Order of two Bloch levels at M in a hexagonal lattice with plane group p6mm

A particle in the infinite continuum has H = −∇² + V, with

V = 0.8 C₁ − 0.4 C₂
C₁ = cos 2x + cos 2y + cos(2x − 2y)
C₂ = cos(4x − 3y) + cos(4x − y) + cos(3x − 4y) + cos(3x + y) + cos(x − 4y) + cos(x + 3y)

The coordinates are the phases bᵢ·r of the cell's reciprocal basis, so ∇² = ∂x² + ∂x∂y + ∂y², with energies in units of ħ²b₁²/2m. Reciprocal vectors G = (h, j) have integer entries, and |G|² = h² + hj + j².

At Bloch vector k = (1/2, 0), sector A is even under (x, y) → (x, x − y), and odd under (−x, −x + y). Sector B is even under (−x, −x + y) and (−x, −y). Bound their lowest levels, E_A and E_B, and Δ = E_B − E_A.

Bounds are rounded outwards (lower ones down, upper ones up), and each term in a sum's upper bound is rounded up. Percentages, and bounds on Δ for this V, come from the printed numbers.

Term by term V ≥ −(0.8×3 + 0.4×6) = −4.8, and subdividing the cell proves V ≥ v = −1.71.

Sector A has symmetrized waves of kinetic energy 0.25, 1.75, 2.25, …, of which eleven are needed.

function | kinetic energy t | mean square
f₁ = sin(x/2) | 0.25 | 1/2
f₂ = sin(3x/2) | 2.25 | 1/2
f₃ = sin(3x/2 − 2y) − sin(x/2 − 2y) | 3.25 | 1
f₄ = sin(5x/2 − 2y) + sin(x/2 + 2y) | 5.25 | 1
f₅ = sin(5x/2) | 6.25 | 1/2
f₆ = sin(7x/2 − y) + sin(5x/2 + y) | 9.75 | 1
f₇ = sin(7x/2 − 3y) + sin(x/2 + 3y) | 10.75 | 1
f₈ = sin(5x/2 − 4y) − sin(3x/2 − 4y) | 12.25 | 1
f₉ = sin(7x/2 − 4y) − sin(x/2 − 4y) | 14.25 | 1
f₁₀ = sin(9x/2 − 3y) + sin(3x/2 + 3y) | 15.75 | 1
f₁₁ = sin(9x/2 − y) + sin(7x/2 + y) | 16.75 | 1

C₁f₁ = −(1/2) f₂ − (1/2) f₃ + (1/2) f₄ + (1/2) f₅
C₂f₁ = −(1/2) f₆ − (1/2) f₇ − (1/2) f₈ + (1/2) f₉ + (1/2) f₁₀ + (1/2) f₁₁
Vf₁ = −0.4 f₂ − 0.4 f₃ + 0.4 f₄ + 0.4 f₅ + 0.2 f₆ + 0.2 f₇ + 0.2 f₈ − 0.2 f₉ − 0.2 f₁₀ − 0.2 f₁₁

So f₁ has energy θ = 0.25, and squared couplings (after normalization) w₂ = 0.4² = 0.16, w₃ = 0.4²×2 = 0.32, w₄ = 0.4²×2 = 0.32, w₅ = 0.4² = 0.16, w₆ = 0.2²×2 = 0.08, w₇ = 0.2²×2 = 0.08, w₈ = 0.2²×2 = 0.08, w₉ = 0.2²×2 = 0.08, w₁₀ = 0.2²×2 = 0.08 and w₁₁ = 0.2²×2 = 0.08. W = V − v is nonnegative with mean 1.71 in f₁, so Cauchy–Schwarz gives W ≥ |Wf₁⟩⟨Wf₁|/⟨f₁, Wf₁⟩ (Aronszajn). This rank-one term lifts the lowest level of −∇² + v from −1.46 to at least E, for any E between that and the next level, 0.04, at which Σ w/(t + v − E) ≤ 1.71²/(E + 1.46) − 1.71. At E = −0.19 the left side is 0.16/0.73 + 0.32/1.73 + 0.32/3.73 + 0.16/4.73 + 0.08/8.23 + 0.08/9.23 + 0.08/10.73 + 0.08/12.73 + 0.08/14.23 + 0.08/15.23 ≤ 0.220 + 0.185 + 0.086 + 0.034 + 0.010 + 0.009 + 0.008 + 0.007 + 0.006 + 0.006 = 0.571 and the right is at least 0.592, so E_A ≥ −0.19. V averages 0.2 in f₃, so f₁ + u f₃ has energy (0.25 − 1.6 u + 6.9 u²)/(1 + 2 u²), and u = 0.12 gives E_A ≤ 0.16.

Sector B starts at t = 0.25, 0.75, 1.75, …, of which eleven are needed.

function | t | mean square
g₁ = cos(x/2) | 0.25 | 1/2
g₂ = cos(3x/2) | 2.25 | 1/2
g₃ = cos(3x/2 − 2y) + cos(x/2 − 2y) | 3.25 | 1
g₄ = cos(5x/2 − 2y) + cos(x/2 + 2y) | 5.25 | 1
g₅ = cos(5x/2) | 6.25 | 1/2
g₆ = cos(7x/2 − y) + cos(5x/2 + y) | 9.75 | 1
g₇ = cos(7x/2 − 3y) + cos(x/2 + 3y) | 10.75 | 1
g₈ = cos(5x/2 − 4y) + cos(3x/2 − 4y) | 12.25 | 1
g₉ = cos(7x/2 − 4y) + cos(x/2 − 4y) | 14.25 | 1
g₁₀ = cos(9x/2 − 3y) + cos(3x/2 + 3y) | 15.75 | 1
g₁₁ = cos(9x/2 − y) + cos(7x/2 + y) | 16.75 | 1

C₁g₁ = (1/2) g₂ + (1/2) g₃ + (1/2) g₄ + (1/2) g₅
C₂g₁ = (1/2) g₆ + (1/2) g₇ + (1/2) g₈ + (1/2) g₉ + (1/2) g₁₀ + (1/2) g₁₁
Vg₁ = 0.4 g₂ + 0.4 g₃ + 0.4 g₄ + 0.4 g₅ − 0.2 g₆ − 0.2 g₇ − 0.2 g₈ − 0.2 g₉ − 0.2 g₁₀ − 0.2 g₁₁

Here θ = 0.25, and w₂ = 0.4² = 0.16, w₃ = 0.4²×2 = 0.32, w₄ = 0.4²×2 = 0.32, w₅ = 0.4² = 0.16, w₆ = 0.2²×2 = 0.08, w₇ = 0.2²×2 = 0.08, w₈ = 0.2²×2 = 0.08, w₉ = 0.2²×2 = 0.08, w₁₀ = 0.2²×2 = 0.08 and w₁₁ = 0.2²×2 = 0.08. Now W has mean 1.71, and E = −0.97 lies between −1.46 and −0.96. The sum is 0.16/1.51 + 0.32/2.51 + 0.32/4.51 + 0.16/5.51 + 0.08/9.01 + 0.08/10.01 + 0.08/11.51 + 0.08/13.51 + 0.08/15.01 + 0.08/16.01 ≤ 0.106 + 0.128 + 0.071 + 0.030 + 0.009 + 0.008 + 0.007 + 0.006 + 0.006 + 0.005 = 0.376, against 1.71²/0.49 − 1.71 ≥ 4.257, so E_B ≥ −0.97. V averages −0.2 in g₃, so g₁ + u g₃ has energy (0.25 + 1.6 u + 6.1 u²)/(1 + 2 u²), and u = −0.14 gives E_B ≤ 0.15.

So far −1.13 ≤ Δ ≤ 0.34, which leaves the order open. Now let P project on a sector's n functions of least kinetic energy, listed above or not. Ritz's upper bound ignores the rest. Schur's lower bound keeps the couplings to them, but lowers V to −1.71 among them. Aronszajn's lowers W = V + 1.71 ≥ 0 to WP(PWP)⁻¹PW, and also bounds the second level, which Temple's inequality needs.

sector | n | Ritz (upper) | Schur | Aronszajn | Temple | (upper − best lower)/splitting | time
A | 1 | 0.25 | −0.29 | −0.18 | no bound | 1902% | 5 ms
A | 3 | 0.18 | −0.13 | −0.08 | −0.94 | 1150% | 11 ms
A | 7 | 0.046 | 0.006 | 0.008 | −0.301 | 168% | 6 ms
A | 16 | 0.0178 | 0.0106 | 0.0108 | −0.0743 | 31% | 15 ms
A | 36 | 0.011384 | 0.011371 | 0.011371 | 0.010976 | 0.058% | 11 ms
A | 81 | 0.01137225 | 0.01137224 | 0.01137224 | 0.01137201 | 4.4×10⁻⁵% | 25 ms
B | 1 | 0.25 | −0.97 | −0.97 | no bound | 5397% | 5 ms
B | 3 | 0.25 | −0.29 | −0.18 | −7.29 | 1902% | 7 ms
B | 7 | 0.046 | −0.026 | −0.021 | −1.419 | 296% | 7 ms
B | 16 | −0.0026 | −0.0123 | −0.0120 | −0.3148 | 42% | 7 ms
B | 36 | −0.011195 | −0.011233 | −0.011233 | −0.014324 | 0.17% | 12 ms
B | 80 | −0.01123096 | −0.01123098 | −0.01123098 | −0.01123194 | 8.8×10⁻⁵% | 28 ms

Hence −0.02260323 ≤ Δ ≤ −0.02260320, and B is lower. Among all the levels at this k (uncertified), E_A is band 2 and E_B is band 1.

First-order perturbation theory gives Δ = 0, missing the splitting. Second order gives 0.25 − 0.16/2 − 0.32/3 − 0.32/5 − 0.16/6 − 0.08/9.5 − 0.08/10.5 − 0.08/12 − 0.08/14 − 0.08/15.5 − 0.08/16.5 ≈ −0.0658 for A, which is provably too low, by about 341% of |Δ|. For B it gives 0.25 − 0.16/2 − 0.32/3 − 0.32/5 − 0.16/6 − 0.08/9.5 − 0.08/10.5 − 0.08/12 − 0.08/14 − 0.08/15.5 − 0.08/16.5 ≈ −0.0658, which is provably too low, by about 241% of |Δ|.

By Hellmann–Feynman, ⟨C⟩ is a level's slope in that term's amplitude. Every term has mean 0 in f₁ and g₁. The means in the converged states are uncertified, and the last column is proved.

term | mean in state A | in state B | Δ without the term
C₁ | −0.45 | −0.49 | [−0.000167, −0.000166]
C₂ | 0.15 | 0.20 | [−0.000001, 0.000001]